Ising model on the tetragonal lattice of chains, with J₁, J₂, J₃ and h

The infinite tetragonal lattice of chains consists of the integer points (x, y, z), with metric R² = 3x² + 3y² + z². Each site has a spin σ = ±1, and H = Σ J σᵢσⱼ − Σ h σᵢ, counting each pair once, with couplings labelled by symmetry class.

class | R² | example | pairs per site
1 | 1 | (0,0,0) to (0,0,1) | 1
2 | 3 | (0,0,0) to (1,0,0) | 2
3 | 4 | (0,0,0) to (1,0,1), Δz = ±1 | 4

Bound the ground-state energy per site, E₀, for (J₁, J₂, J₃, h) = (1, 1, 1, 12), (3, 1, 1, 1) and (3, −1, −1, 3).

With spatial averages M = ⟨σ⟩ and C = ⟨σᵢσⱼ⟩, the energy per site is E = J₁C₁ + 2J₂C₂ + 4J₃C₃ − hM. An inequality that holds in every state of a small cluster can be averaged over all the cluster's symmetry images. That makes it a linear constraint on these moments in any configuration, periodic or not. Below, a, b, c, … are the values on a cluster's sites, in order, and brackets give the classes of their pairs. Each step adds a constraint that the last optimum violates, and minimizes E again. The steps were picked from a wider search, with the final certificate known.

For (1, 1, 1, 12), E = −12M + C₁ + 2C₂ + 4C₃. Term by term, E ≥ −19 at the moments (M, C₁, C₂, C₃) = (1, −1, −1, −1).
On the pair a (0,0,0), b (1,0,1) [in class 3], L₁ = ⟨(1−a)(1−b)⟩ = 1 − 2M + C₃ ≥ 0. It was −2 at the last optimum; now linear programming gives E ≥ −11 at (1, −1, −1, 1).
On (0,0,0), (1,0,0) [in class 2], L₂ = ⟨(1−a)(1−b)⟩ = 1 − 2M + C₂ ≥ 0. It was −2; now E ≥ −7 at (1, −1, 1, 1).
On (0,0,0), (0,0,1) [in class 1], L₃ = ⟨(1−a)(1−b)⟩ = 1 − 2M + C₁ ≥ 0. It was −2, but (0, −1, −1, −1) still reaches −7.
On the right triangle a (0,0,0), b (1,0,0), c (0,0,1) [ac in class 1; ab in 2; bc in 3], ⟨(a+b+c)²⟩ = 3 + 2C₁ + 2C₂ + 2C₃ ≥ 1, as the sum is odd, so L₄ = 1 + C₁ + C₂ + C₃ ≥ 0. It was −2; now E ≥ −19/3 at (1/3, −1/3, −1/3, −1/3).
On the rectangle a (0,0,0), b (1,0,0), c (0,0,1), d (1,0,1) [ac, bd in 1; ab, cd in 2; ad, bc in 3], ⟨(a+b+c+d−1)²⟩ = 5 − 8M + 4C₁ + 4C₂ + 4C₃ ≥ 1, so L₅ = 1 − 2M + C₁ + C₂ + C₃ ≥ 0. It was −2/3; now E ≥ −6 at (1/2, 0, 0, 0).
The certificate is E + 6 = (7/2)L₁ + (3/2)L₂ + (1/2)L₃ + (1/2)L₅, in which no term is negative. From above, a search of periodic cells suggests σ = −1 only where 2x + 2y + z ≡ 0 mod 4 (4-site cell). Per cell 2 of 4, 4 of 8 and 8 of 16 pairs are antiparallel, which matches the optimum, so E₀ = −6.
Relative to the ordering energy (a uniformly random configuration’s energy minus this one’s), 6, the gap went 217%, 83%, 17%, 17%, 5.6%, 0, and dropping one constraint reopens it to 117% (L₁), 50% (L₂), 17% (L₃) or 5.6% (L₅). For general couplings the multipliers are (8J₃ + h − 2J₁ − 4J₂)/4 on L₁, (4J₂ + h − 2J₁ − 8J₃)/4 on L₂, (2J₁ − 4J₂ − 8J₃ + h)/4 on L₃ and (2J₁ + 4J₂ + 8J₃ − h)/4 on L₅. Varying h alone, the proof holds for 10 ≤ h ≤ 14. Below 10 the structure is beaten by σ = −1 only where x + y ≡ 0 mod 2 (2-site cell), with moments (0, 1, −1, −1). Above 14 it is beaten by σ = +1 everywhere, with moments (1, 1, 1, 1).

For (3, 1, 1, 1), E = −M + 3C₁ + 2C₂ + 4C₃. With L₁ to L₅, E ≥ −5 at (0, −1, 1, −1).
The certificate is E + 5 = (3/2)L₄ + (1/2)L₅ + (1 + C₁) + 2(1 + C₃). Take σ = −1 only where z ≡ 0 mod 2 (2-site cell). Per cell 2 of 2, 0 of 4 and 8 of 8 pairs are antiparallel, which matches the optimum, so E₀ = −5.
Relative to the ordering energy, 5, dropping one constraint reopens the gap to 60% (L₄). Dropping just L₅ costs nothing. For general couplings the multipliers are (4J₂ − h)/2 on L₄, h/2 on L₅, J₁ − 2J₂ on (1 + C₁) and 4J₃ − 2J₂ on (1 + C₃). Varying h alone, the proof holds for 0 ≤ h ≤ 4.

For (3, −1, −1, 3), E = −3M + 3C₁ − 2C₂ − 4C₃. With L₁ to L₅, E ≥ −9 at (0, −1, 1, 1).
On the sites of L₄, (a−b+c)² ≥ 1 gives L₆ = 1 + C₁ − C₂ − C₃ ≥ 0. It was −2; now E ≥ −6 at (1, 1, 1, 1).
The certificate is E + 6 = (3/2)L₃ + (3/2)L₆ + (1/2)(1 − C₂) + (5/2)(1 − C₃). Take σ = +1 everywhere. Per cell 0 of 1, 0 of 2 and 0 of 4 pairs are antiparallel, which matches the optimum, so E₀ = −6.
Relative to the ordering energy, 6, the gap went 50%, 0, and dropping one constraint reopens it to 50% (L₆). Dropping just L₃ costs nothing. As M = 1 − (1/2)L₃ + (1/2)L₆ − (1/2)(1 − C₂) − (1/2)(1 − C₃), and M ≤ 1 always, any configuration within ε of E₀ has 1 − ε ≤ M ≤ 1.

The searches whose results were kept took 0.8 s.